BeB⁸⁺ at a bond length of 0.8, lowest π state: bounding the mean distance from the nucleus of charge 4 from both sides by a moment bootstrap

An electron moves around two fixed nuclei on the z axis: A, of charge 5, at z = −0.4, and B, of charge 4, at z = 0.4. The boron nucleus is A, not B. The electron's distances are a from A and b from B. E is the lowest level with angular momentum 1 about the z axis. In atomic units, without the constant Coulomb energy between A and B,
  H = −∇²/2 + V, with V = −5/a − 4/b.
Take it as known from a trial state that E ≤ −7.41523. The trial state's other means are not bounds, however. The task is to bound the mean distance from the nucleus of charge 4 in the exact state, without a basis set.

Use the prolate spheroidal coordinates λ = 5(a + b)/4 and μ = 5(a − b)/4, and let p = λ² − μ², so that λ ≥ 1, −1 ≤ μ ≤ 1 and V = 5μ/(2p) − 45λ/(2p). The lowest state is unique and has no nodes beyond those that its symmetry forces, so it is χ times a function of λ and μ, where χ = x + iy. As ∇²χ = 0, ∇²(χf) = χΔf, where Δf = ∇²f + 2∇χ·∇f/χ. Then
  |∇λ|² = 25(λ² − 1)/(4p), |∇μ|² = 25(1 − μ²)/(4p), ∇λ·∇μ = 0, Δλ = 25λ/p, Δμ = −25μ/p.
The quantity to bound is the mean of O = 2λ/5 − 2μ/5. In the trial state, which comes from a large variational calculation, this mean is about 0.912 (computed).

Let ψ be the lowest state, ⟨X⟩ the mean of X with weight |ψ|², and g = ∇ ln(ψ/χ). For any function f, ⟨f(H − E)⟩ = 0, which after integrating by parts reads
  ⟨f|g|²/2 + f(V − E) − Δf/4⟩ = 0.
For any vector field Y, integrating by parts gives
  ⟨Y·g + div Y/2⟩ = 0,
where div includes the weight |χ|², so that div(h∇v) = ∇h·∇v + hΔv. Here Y and ∇f must stay bounded near the charges, have no jumps, and grow at most like a power, so that no boundary term is left. The bootstrap keeps a few of these identities, forgets that they come from a wave function, and allows any probability distribution of the configuration and of g that satisfies them. The bound is the most extreme mean of any allowed distribution. An identity that this distribution already satisfies can't improve it alone. One that it violates may not either, if other distributions tie with it. To prove a bound, add the identities with multipliers, so that f and Y become sums. Completing the square in g gives
  ⟨f(V − E) − Δf/4 + div Y/2 − |Y|²/(2f)⟩ ≤ 0, provided that f ≥ 0.
As f ≥ 0, this stays true with E raised to −7.41523. Call the function in these brackets U. Then if O + U ≥ C everywhere, ⟨O⟩ ≥ C, and if O − U ≤ C everywhere, ⟨O⟩ ≤ C. “Proved” means that this was verified rigorously for all configurations by Bernstein subdivision. Proved bounds are rounded outwards. Limits are for ε → 0⁺, and a vanishing probability can still add to a mean that is large there. The distributions are rounded, so they meet even the kept identities only to within about 3% of their terms.

Each round scans a list of 26 simple identities (27 for the upper bound) for single additions, taking each f with its matching Y. It also looks for groups, by adding all the identities up to some degree and, if they gain, dropping the least useful in turn. It sets aside additions that gain too little, are numerically doubtful, or would bring more than 6 new identities or 14 in all. Of the rest it keeps the one with the largest estimate of ln(old gap/new gap)/(n + 1), even if another has a better bound. Here n is the number of identities added, and the gap is to the trial state's mean of O. Any other additions shown are picked afterwards, and only if their bounds are worse and don't nearly tie. The tests on the distributions also come afterwards, and play no part in the choice.

First the lower bound. Start with (1) and (2):
  (1) f = 1: ⟨|g|²⟩/2 + 5⟨μ/p⟩/2 − 45⟨λ/p⟩/2 − E = 0.
  (2) Y = ∇λ: ⟨∇λ·g⟩ + 25⟨λ/p⟩/2 = 0.
With f = 0.03 and Y = 0.06∇λ, ⟨O⟩ ≥ 0.19 is proved.

Round 1. Some of the candidate identities:
  (3) Y = ∇μ: ⟨∇μ·g⟩ − 25⟨μ/p⟩/2 = 0.
  (4) Y = μ∇λ: ⟨μ∇λ·g⟩ + 25⟨λμ/p⟩/2 = 0.
  (5) f = λμ: ⟨λμ|g|²⟩/2 + 5⟨λμ²/p⟩/2 − 45⟨λ²μ/p⟩/2 − E⟨λμ⟩ = 0.
  (6) Y = λμ∇λ: ⟨λμ∇λ·g⟩ + 125⟨λ²μ/p⟩/8 − 25⟨μ/p⟩/8 = 0.
  (7) Y = μ∇μ: ⟨μ∇μ·g⟩ + 25⟨1/p⟩/8 − 125⟨μ²/p⟩/8 = 0.
Adding identities to those kept so far would give (computed):
  (3): ⟨O⟩ ≥ 0.29
  (4): no gain (meaning under about 1% of what is left to gain)
  (5) and (6): no gain
  (7): ⟨O⟩ ≥ 0.68
Keep (7). With f = 0.487 and Y = 0.74∇λ − 0.27μ∇μ, ⟨O⟩ ≥ 0.68 is proved.
The allowed distribution with the smallest ⟨O⟩ is about this one (computed), which no wave function has:
  probability 0.77 at λ = 1.99, μ = 0.42 (0.63 from B), with g = −1.52∇λ + 0.23∇μ
  probability 0.23 at λ = 1.56, μ = −0.6 (0.38 from A), with g = −1.52∇λ − 0.33∇μ

Round 2. Some of the candidate identities, tested on this distribution with E = −7.41523:
  (3) as above.
    Here the left side is 0.095 − 0.237 ≈ −0.142.
  (8) f = μ: ⟨μ|g|²⟩/2 + 25⟨μ/p⟩/4 − 45⟨λμ/p⟩/2 + 5⟨μ²/p⟩/2 − E⟨μ⟩ = 0.
    Here the left side is 1.13 + 0.12 − 1.49 + 0.19 + 1.37 ≈ 1.32.
  (9) f = λ: ⟨λ|g|²⟩/2 − 25⟨λ/p⟩/4 − 45⟨λ²/p⟩/2 + 5⟨λμ/p⟩/2 − E⟨λ⟩ = 0.
    Here the left side is 10.5 − 3.6 − 24.2 + 0.2 + 14.0 ≈ −3.1.
  (10) Y = λ∇λ: ⟨λ∇λ·g⟩ + 125⟨λ²/p⟩/8 − 25⟨1/p⟩/8 = 0.
    Here the left side is −13.7 + 16.8 − 1.0 ≈ 2.1.
  (4) as above.
    Here the left side is −1.50 + 0.83 ≈ −0.67.
Adding identities to those kept so far would give (computed):
  (3): no gain
  (8), (9) and (10): ⟨O⟩ ≥ 0.790
  (4): ⟨O⟩ ≥ 0.699
Keep (8), (9) and (10). Leaving one of them out would give, for example (computed):
  (8) and (9) alone: ⟨O⟩ ≥ 0.716
  (9) and (10) alone: ⟨O⟩ ≥ 0.730
With f = 0.33 + 0.0434λ + 0.03μ and Y = (0.47 + 0.1λ)∇λ − 0.2μ∇μ, ⟨O⟩ ≥ 0.788 is proved.
The allowed distribution with the smallest ⟨O⟩ is about this one (computed), which no wave function has:
  probability 0.523 at λ = 1.88, μ = 0.44 (0.58 from B), with g = −1.55∇λ + 0.21∇μ
  probability 0.38 at λ = 1.62, μ = −0.38 (0.50 from A), with g = −1.63∇λ − 0.2∇μ
  probability 0.097 at λ = 2.28, μ = −1 (on the axis, 0.51 from A), with g = −1.75∇λ − 0.5∇μ
  probability 0.14ε at λ = 1/ε + 1, μ = 0 (far away, in the midplane), with g = −2.3∇λ

Round 3. Some of the candidate identities, tested on this distribution with E = −7.41523:
  (5) as above.
    Here the left side is −0.920 + 0.364 + 0.663 − 0.167 ≈ −0.060.
  (6) as above.
    Here the left side is 0.800 − 0.460 + 0.039 ≈ 0.379.
  (11) f = λ³: ⟨λ³|g|²⟩/2 + 75⟨λ/p⟩/8 − 225⟨λ³/p⟩/8 − 45⟨λ⁴/p⟩/2 + 5⟨λ³μ/p⟩/2 − E⟨λ³⟩ = 0.
    Here the left side tends to +∞.
  (12) Y = λ³∇λ: ⟨λ³∇λ·g⟩ + 175⟨λ⁴/p⟩/8 − 75⟨λ²/p⟩/8 = 0.
    Here the left side tends to −∞.
  (3) as above.
    Here the left side is 0.002 + 0.156 ≈ 0.158.
  (4) as above.
    Here the left side is 0.333 − 0.219 ≈ 0.114.
Adding identities to those kept so far would give (computed):
  (5) and (6): ⟨O⟩ ≥ 0.793
  (11) and (12): ⟨O⟩ ≥ 0.837
  (3): ⟨O⟩ ≥ 0.791
  (4): no gain
Keep (11) and (12). Leaving one of them out would give, for example (computed):
  (11) alone: ⟨O⟩ ≥ 0.835
With f = 0.59 − 0.083λ + 0.043μ + 0.0006λ³ and Y = (0.74 − 0.05λ − 0.0006λ³)∇λ − 0.23μ∇μ, ⟨O⟩ ≥ 0.834 is proved.
The allowed distribution with the smallest ⟨O⟩ is about this one (computed), which no wave function has:
  probability 0.73 at λ = 2, μ = 0.25 (0.70 from B), with g = −1.45∇λ + 0.13∇μ
  probability 0.14 at λ = 1.23, μ = −0.63 (0.24 from A), with g = −1.47∇λ − 0.31∇μ
  probability 0.13 at λ = 3.34, μ = −0.95 (0.96 from A), with g = −1.87∇λ − 0.742∇μ

Round 4. Some of the candidate identities, tested on this distribution with E = −7.41523:
  (13) Y = λ∇μ: ⟨λ∇μ·g⟩ − 25⟨λμ/p⟩/2 = 0.
    Here the left side is 0.083 + 0.559 ≈ 0.642.
  (3) as above.
    Here the left side is −0.011 + 0.559 ≈ 0.548.
  (4) as above.
    Here the left side is 0.542 − 0.559 ≈ −0.017.
  (6) as above.
    Here the left side is 2.71 − 1.07 + 0.14 ≈ 1.78.
Adding identities to those kept so far would give (computed):
  (13): ⟨O⟩ ≥ 0.845
  (3): ⟨O⟩ ≥ 0.855
  (4): no gain
  (6): ⟨O⟩ ≥ 0.860
Keep (6). With f = 0.514 − 0.113λ + 0.07μ + 0.0011λ³ and Y = (0.611 − 0.09λ + 0.02λμ + 0.0001λ³)∇λ − 0.147μ∇μ, ⟨O⟩ ≥ 0.857 is proved.

Now the upper bound. Start with (1) and (2).
No bound is found with these alone, so the search first adds (7), (9), (10) and (13).
With f = 0.188 + 0.163λ and Y = (0.34 + 0.2λ)∇λ + (0.12λ − 0.26μ)∇μ, ⟨O⟩ ≤ 1.023 is proved.
The allowed distribution with the largest ⟨O⟩ is about this one (computed), which no wave function has:
  probability 0.774 at λ = 1.78, μ = −0.36 (0.57 from A), with g = −1.46∇λ − 0.642∇μ
  probability 0.14 at λ = 4.8, μ = −1 (on the axis, 1.5 from A), with g = −1.34∇λ − 0.862∇μ
  probability 0.086 at λ = 1.77, μ = 1 (on the axis, 0.31 from B), with g = −1.46∇λ + 0.1∇μ

Round 1. Some of the candidate identities, tested on this distribution with E = −7.41523:
  (3) as above.
    Here the left side is −0.890 + 0.722 ≈ −0.168.
  (8) as above.
    Here the left side is −1.64 − 0.36 + 2.75 + 0.20 − 2.47 ≈ −1.52.
  (4) as above.
    Here the left side is 2.20 − 1.53 ≈ 0.67.
Adding identities to those kept so far would give (computed):
  (3), (4) and (8): ⟨O⟩ ≤ 0.937
  (3): ⟨O⟩ ≤ 1.010
Keep (3), (4) and (8). Leaving one of them out would give, for example (computed):
  (3) and (8) alone: ⟨O⟩ ≤ 0.988
  (4) and (8) alone: ⟨O⟩ ≤ 0.949
  (3) and (4) alone: ⟨O⟩ ≤ 1.009
With f = 0.1133 + 0.1406λ − 0.137μ and Y = (0.218 + 0.17λ − 0.18μ)∇λ + (−0.15 + 0.156λ − 0.215μ)∇μ, ⟨O⟩ ≤ 0.938 is proved.
The allowed distribution with the largest ⟨O⟩ is about this one (computed), which no wave function has:
  probability 0.532 at λ = 2.02, μ = −0.57 (0.58 from A), with g = −1.4∇λ − 0.605∇μ
  probability 0.31 at λ = 2.06, μ = 0.37 (0.68 from B), with g = −1.42∇λ − 0.26∇μ
  probability 0.075 at λ = 3, μ = 1 (on the axis, 0.80 from B), with g = −1.38∇λ − 0.26∇μ
  probability 0.064 at λ = 1, μ = 0.2 (between A and B, 0.32 from B), with g = −1.55∇λ + 0.16∇μ
  probability 0.019 at λ = 3.7, μ = −1 (on the axis, 1.1 from A), with g = −1.33∇λ − 0.833∇μ
  probability 0.15ε at λ = 1/ε + 1, μ = 0 (far away, in the midplane), with g = −1.21∇λ − 1.11∇μ

Round 2. Some of the candidate identities, tested on this distribution with E = −7.41523:
  (6) as above.
    Here the left side is 1.38 − 2.09 + 0.10 ≈ −0.61.
  (5) as above.
    Here the left side is −1.07 + 0.38 + 3.01 − 1.55 ≈ 0.77.
  (14) Y = λ²∇μ: ⟨λ²∇μ·g⟩ − 25⟨λ²μ/p⟩/2 = 0.
    Here the left side is −1.86 + 1.67 ≈ −0.19.
  (15) Y = λμ∇μ: ⟨λμ∇μ·g⟩ + 25⟨λ/p⟩/8 − 125⟨λμ²/p⟩/8 = 0.
    Here the left side is 0.35 + 1.69 − 2.35 ≈ −0.31.
Adding identities to those kept so far would give (computed):
  (6): no gain
  (5) and (6): ⟨O⟩ ≤ 0.9366
  (14): no gain
  (15): ⟨O⟩ ≤ 0.9308
Keep (15). With f = 0.074 + 0.1756λ − 0.126μ and Y = (0.172 + 0.225λ − 0.15μ)∇λ + (−0.09 + 0.131λ − 0.148μ − 0.04λμ)∇μ, ⟨O⟩ ≤ 0.9317 is proved.
The allowed distribution with the largest ⟨O⟩ is about this one (computed), which no wave function has:
  probability 0.67 at λ = 2.06, μ = −0.47 (0.64 from A), with g = −1.43∇λ − 0.582∇μ
  probability 0.22 at λ = 2.02, μ = 0.46 (0.62 from B), with g = −1.5∇λ − 0.19∇μ
  probability 0.057 at λ = 1, μ = 0.36 (between A and B, 0.26 from B), with g = −1.68∇λ + 0.13∇μ
  probability 0.053 at λ = 3.4, μ = 1 (on the axis, 0.96 from B), with g = −1.44∇λ − 0.13∇μ
  probability 0.12ε at λ = 1/ε + 1, μ = 0 (far away, in the midplane), with g = −1.28∇λ − 0.746∇μ
  probability 0.027ε at λ = 1, μ = ε − 1 (at A), with g = −1.46∇λ − 0.61∇μ

Round 3. Some of the candidate identities, tested on this distribution with E = −7.41523:
  (5) as above.
    Here the left side is −1.16 + 0.35 + 3.54 − 1.81 ≈ 0.92.
  (16) f = λ²: ⟨λ²|g|²⟩/2 + 25⟨1/p⟩/8 − 125⟨λ²/p⟩/8 − 45⟨λ³/p⟩/2 + 5⟨λ²μ/p⟩/2 − E⟨λ²⟩ = 0.
    Here the left side tends to +∞.
  (17) Y = λ²∇λ: ⟨λ²∇λ·g⟩ + 75⟨λ³/p⟩/4 − 25⟨λ/p⟩/4 = 0.
    Here the left side tends to −∞.
  (18) Y = μ²∇λ: ⟨μ²∇λ·g⟩ + 25⟨λμ²/p⟩/2 = 0.
    Here the left side is −1.89 + 1.74 ≈ −0.15.
  (6) as above.
    Here the left side is 1.53 − 2.46 + 0.12 ≈ −0.81.
Adding identities to those kept so far would give (computed):
  (16) and (17): ⟨O⟩ ≤ 0.9274
  (18): ⟨O⟩ ≤ 0.9304
  (5) and (6): ⟨O⟩ ≤ 0.9255
Keep (5) and (6). Leaving one of them out would give, for example (computed):
  (5) alone: no gain
  (6) alone: no gain
With f = 0.047 + 0.17501λ − 0.08μ − 0.0319λμ and Y = (0.136 + 0.224λ − 0.08μ − 0.05λμ)∇λ + (−0.02 + 0.084λ − 0.103μ − 0.06λμ)∇μ, ⟨O⟩ ≤ 0.9263 is proved.
The allowed distribution with the largest ⟨O⟩ is about this one (computed), which no wave function has:
  probability 0.3378 at λ = 1.62, μ = 0.33 (0.52 from B), with g = −1.55∇λ − 0.17∇μ
  probability 0.28 at λ = 1.58, μ = −0.6 (0.39 from A), with g = −1.46∇λ − 0.576∇μ
  probability 0.23 at λ = 3, μ = 0.16 (1.1 from B), with g = −1.42∇λ − 0.34∇μ
  probability 0.13 at λ = 2.67, μ = −0.67 (0.80 from A), with g = −1.4∇λ − 0.609∇μ
  probability 0.022 at λ = 5.4, μ = −1 (on the axis, 1.8 from A), with g = −1.36∇λ − 0.692∇μ
  probability 0.0002 at λ = 200, μ = 1 (on the axis, 80 from B), with g = −1.22∇λ − 0.16∇μ

Round 4. Some of the candidate identities, tested on this distribution with E = −7.41523:
  (19) Y = μ²∇μ: ⟨μ²∇μ·g⟩ + 25⟨μ/p⟩/4 − 75⟨μ³/p⟩/4 = 0.
    Here the left side is −0.142 − 0.275 + 0.563 ≈ 0.146.
  (20) Y = μ³∇μ: ⟨μ³∇μ·g⟩ + 75⟨μ²/p⟩/8 − 175⟨μ⁴/p⟩/8 = 0.
    Here the left side is 0.073 + 0.675 − 0.510 ≈ 0.238.
  (21) f = λμ²: ⟨λμ²|g|²⟩/2 − 25⟨λ/p⟩/8 + 75⟨λμ²/p⟩/8 − 45⟨λ²μ²/p⟩/2 + 5⟨λμ³/p⟩/2 − E⟨λμ²⟩ = 0.
    Here the left side is 2.95 − 1.74 + 1.20 − 5.56 − 0.14 + 4.09 ≈ 0.80.
  (22) Y = λμ²∇λ: ⟨λμ²∇λ·g⟩ + 125⟨λ²μ²/p⟩/8 − 25⟨μ²/p⟩/8 = 0.
    Here the left side is −4.10 + 3.86 − 0.22 ≈ −0.46.
  (11) as above.
    Here the left side is 7500 + 5 − 70 − 300 − 0.9 + 12000 ≈ 19100.
  (12) as above.
    Here the left side is −12300 + 300 − 10 ≈ −12000.
  (18) as above.
    Here the left side is −1.58 + 1.60 ≈ 0.02.
Adding identities to those kept so far would give (computed):
  (19): ⟨O⟩ ≤ 0.9240
  (19) and (20): ⟨O⟩ ≤ 0.9213
  (20): ⟨O⟩ ≤ 0.9245
  (21) and (22): ⟨O⟩ ≤ 0.9254
  (11) and (12): ⟨O⟩ ≤ 0.9231
  (18): no gain
Keep (19) and (20). With f = 0.0517 + 0.1725λ − 0.1174μ − 0.0344λμ and Y = (0.141 + 0.22λ − 0.14μ − 0.054λμ)∇λ + (−0.068 + 0.1006λ − 0.1222μ − 0.053λμ + 0.03μ² + 0.012μ³)∇μ, ⟨O⟩ ≤ 0.9218 is proved.

Together, 0.857 ≤ ⟨O⟩ ≤ 0.9218.